Anticommutation bounds for the XY model on a 13-site fragment of the kagome lattice

With Pauli matrices X, Y, Z on 13 sites, H is the sum of
4XᵢXⱼ + YᵢYⱼ on i–j = 1–2, 1–3, 2–3, 3–5, 3–6, 4–5, 5–6, 6–7, 7–10, 8–9, 9–10, 9–11, 10–11, 11–12, 11–13, 12–13
Bound its lowest eigenvalue E₀.

Bounds, including those on the stars' eigenvalues, are rounded outwards (lower ones down, upper ones up). Percentages come from the printed bounds.

The 32 terms alone give E₀ ≥ −16×4 − 16×1 = −80. If strings P anticommute in pairs, (Σ cP)² = Σ c². Split H into such groups, and add up their minima:
  4X₁X₂ + Y₁Y₃ ≥ −√17
  Y₁Y₂ + 4X₁X₃ ≥ −√17
  4X₂X₃ + Y₃Y₆ ≥ −√17
  Y₂Y₃ + 4X₃X₅ ≥ −√17
  Y₃Y₅ + 4X₄X₅ ≥ −√17
  4X₃X₆ + Y₅Y₆ ≥ −√17
  Y₄Y₅ + 4X₅X₆ ≥ −√17
  4X₆X₇ + Y₇Y₁₀ ≥ −√17
  Y₆Y₇ + 4X₇X₁₀ ≥ −√17
  4X₈X₉ + Y₉Y₁₀ ≥ −√17
  Y₈Y₉ + 4X₉X₁₀ ≥ −√17
  4X₉X₁₁ + Y₁₀Y₁₁ ≥ −√17
  Y₉Y₁₁ + 4X₁₁X₁₃ ≥ −√17
  4X₁₀X₁₁ + Y₁₁Y₁₃ ≥ −√17
  4X₁₁X₁₂ + Y₁₂Y₁₃ ≥ −√17
  Y₁₁Y₁₂ + 4X₁₂X₁₃ ≥ −√17
So E₀ ≥ −16×√17 ≥ −65.970.

Or split H into stars, each with half of each of one site's bonds. Their lowest eigenvalues are at least −4.124 for {1,2,7,12,13}, −8.085 for {3,11}, −2.5 for {4,8} and −6.106 for {5,6,9,10}, so E₀ ≥ −66.214.

From above, take a stabilizer state with X₁X₂ = Y₁Y₂ = X₃X₆ = X₄X₅ = Y₄Y₅ = X₆X₇ = X₇X₁₀ = X₈X₉ = Y₈Y₉ = X₁₀X₁₁ = X₁₂X₁₃ = Y₁₂Y₁₃ = −1. The other 20 terms average 0, as each anticommutes with one of these (X₁X₃ with Y₁Y₂, Y₁Y₃ with X₁X₂, X₂X₃ with Y₁Y₂, Y₂Y₃ with X₁X₂, X₃X₅ with Y₄Y₅, Y₃Y₅ with X₃X₆, Y₃Y₆ with X₆X₇, X₅X₆ with Y₄Y₅, …). So E₀ ≤ −8×4 − 4×1 = −36.

A Lanczos vector on 8192 states certifies E₀ ≤ −36.63638. Relative to that upper bound, the groups are 80% off, the stars 81% and the stabilizer state 1.7%. A moment bound minimizes ⟨H⟩ requiring only ⟨O†O⟩ ≥ 0, for O in the span of 1 and:
  the 39 single Paulis (93 moments after symmetry): E₀ ≥ −50.001, 36% off
  the 32 terms, knowing only which anticommute (Lovász): E₀ ≥ −65.970, 80% off
  the terms, with their true products (181 moments): E₀ ≥ −37.121, 1.3% off
  + all strings on a site or bond (783 moments, 0.5 s): E₀ ≥ −36.917, 0.77% off
  + products of touching terms (1498 moments, 3 s): E₀ ≥ −36.657, 0.056% off

Uncertified means of each type of term:
term | Lovász | last relaxation | a ground state
XX | −0.970 | −0.491 | −0.491
YY | −0.243 | −0.329 | −0.326